Bound states of a tree with four attractive vertices and one lead

The wires are AB, AC, AD, CF, DE, DG, EH, GI, HJ of length 1. A half-infinite lead starts at A. A continuous ψ has the energy ∫ψ′² + Σαψ(vertex)², with α = −1 at C, D, F and H; α = 0 at A, I and J; α = 2 at B, E and G. Count the levels λ = −κ² below the continuum, and bound them.

Bounds on λ and κ are rounded outwards (lower ones down, upper ones up), and for the supersolution κ coth κℓ is rounded down and κ/sinh κℓ up. Percentages and factors come from the printed bounds, and are rounded up.

For given vertex values, named after the vertices, the least energy is approached with ψ linear on the wires and nearly constant on the leads:

3A² + 3B² + C² + 2D² + 4E² + 4G² + H² + I² + J² − 2AB − 2AC − 2AD − 2CF − 2DE − 2DG − 2EH − 2GI − 2HJ
= 3(B − A/3)² + (I − G)² + 3(G − D/3)² + (J − H)² + (8/3)(A − 3C/8 − 3D/8)² + (5/8)(C − 3D/5 − 8F/5)² − (8/5)(F + 3D/8)² + (31/24)(D − 24E/31)² + (100/31)(E − 31H/100)² − (31/100)H².

With two negative squares, there are exactly two negative levels.

Cutting every wire at its midpoint lowers all levels, and forcing ψ = 0 at a vertex's neighbours raises the lowest. Either way, each attractive vertex is left at the centre of a star, whose κ solves one equation.

vertex | cut star | pinned star
C, H | κ[2 tanh(κ/2)] = 1, κ ≤ 1.044 | unbound: Σ1/ℓ = 2 ≥ 1
D | κ[3 tanh(κ/2)] = 1, κ ≤ 0.84 | unbound: Σ1/ℓ = 3 ≥ 1
F | κ[tanh(κ/2)] = 1, κ ≤ 1.544 | unbound: Σ1/ℓ = 1 ≥ 1

So λ₁ ≥ −2.39. No pinned star binds, though the network does.

For given vertex values, the least energy plus κ²∫ψ² is a quadratic form. Its matrix Q has the diagonal α + κ×(leads) + Σκ coth κℓ and the off-diagonals −κ/sinh κℓ. At κ = 1.14, (κ coth κℓ, κ/sinh κℓ) is (1.399, 0.813) for ℓ = 1. Rounded down and applied to (9, 3, 52, 3, 1, 106, 1, 1, 1, 1), Q gives

A: 5.337×9 − 0.813×(3 + 52 + 3) = 0.879
B: 3.399×3 − 0.813×9 = 2.88
C: 1.798×52 − 0.813×(9 + 106) = 0.001
D: 3.197×3 − 0.813×(9 + 1 + 1) = 0.648
E: 4.798×1 − 0.813×(3 + 1) = 1.546
F: 0.399×106 − 0.813×52 = 0.018
G: 4.798×1 − 0.813×(3 + 1) = 1.546
H: 1.798×1 − 0.813×(1 + 1) = 0.172
I: 1.399×1 − 0.813×1 = 0.586
J: 1.399×1 − 0.813×1 = 0.586

Such a positive vector with no negative row (a supersolution) makes Q positive semidefinite, so λ₁ ≥ −1.2996. In general Q has one negative pivot for each level below −κ². Take the pivots from A to J.

At κ = 1.138 they are 5.33, 3.27, 1.67, 3.06, 4.58, 0.0011, 4.30, 1.64, 1.24, 0.996, and at 1.137 the negative one is F's −0.00016, so −1.2951 ≤ λ₁ ≤ −1.2927.
At κ = 0.455 they are 3.66, 2.81, 0.858, 1.84, 3.63, −1.08, 3.59, 0.876, 0.807, 0.00031, and at 0.454 the negative ones are F's −1.1 and J's −0.0012, so −0.20703 ≤ λ₂ ≤ −0.20611.

Against those upper bounds, κ² of the deepest cut stars overstates the binding energies by at most 85% and a factor of 5.3, and the supersolution, with κ set just above the numerical ground state's, overstates the first by at most 0.54%.

With R the inverse of the zero-energy form's matrix, changing one α by −1/Rᵥᵥ makes that form singular, and a level passes through zero.

vertex | α | Rᵥᵥ | the count becomes
A | 0 | 15/31 | 3 for α < −31/15 ≈ −2.07
B | 2 | 12/31 | 3 for α < −7/12 ≈ −0.583
C | −1 | 0 | 2 for every α
D | −1 | 24/31 | 3 for α < −55/24 ≈ −2.29
E | 2 | 0 | 2 for every α
F | −1 | −16/31 | 1 for α ≥ 15/16 ≈ 0.938
G | 2 | 13/31 | 3 for α < −5/13 ≈ −0.385
H | −1 | −100/31 | 1 for α ≥ −69/100 ≈ −0.690
I | 0 | 44/31 | 3 for α < −31/44 ≈ −0.705
J | 0 | −69/31 | 1 for α ≥ 31/69 ≈ 0.449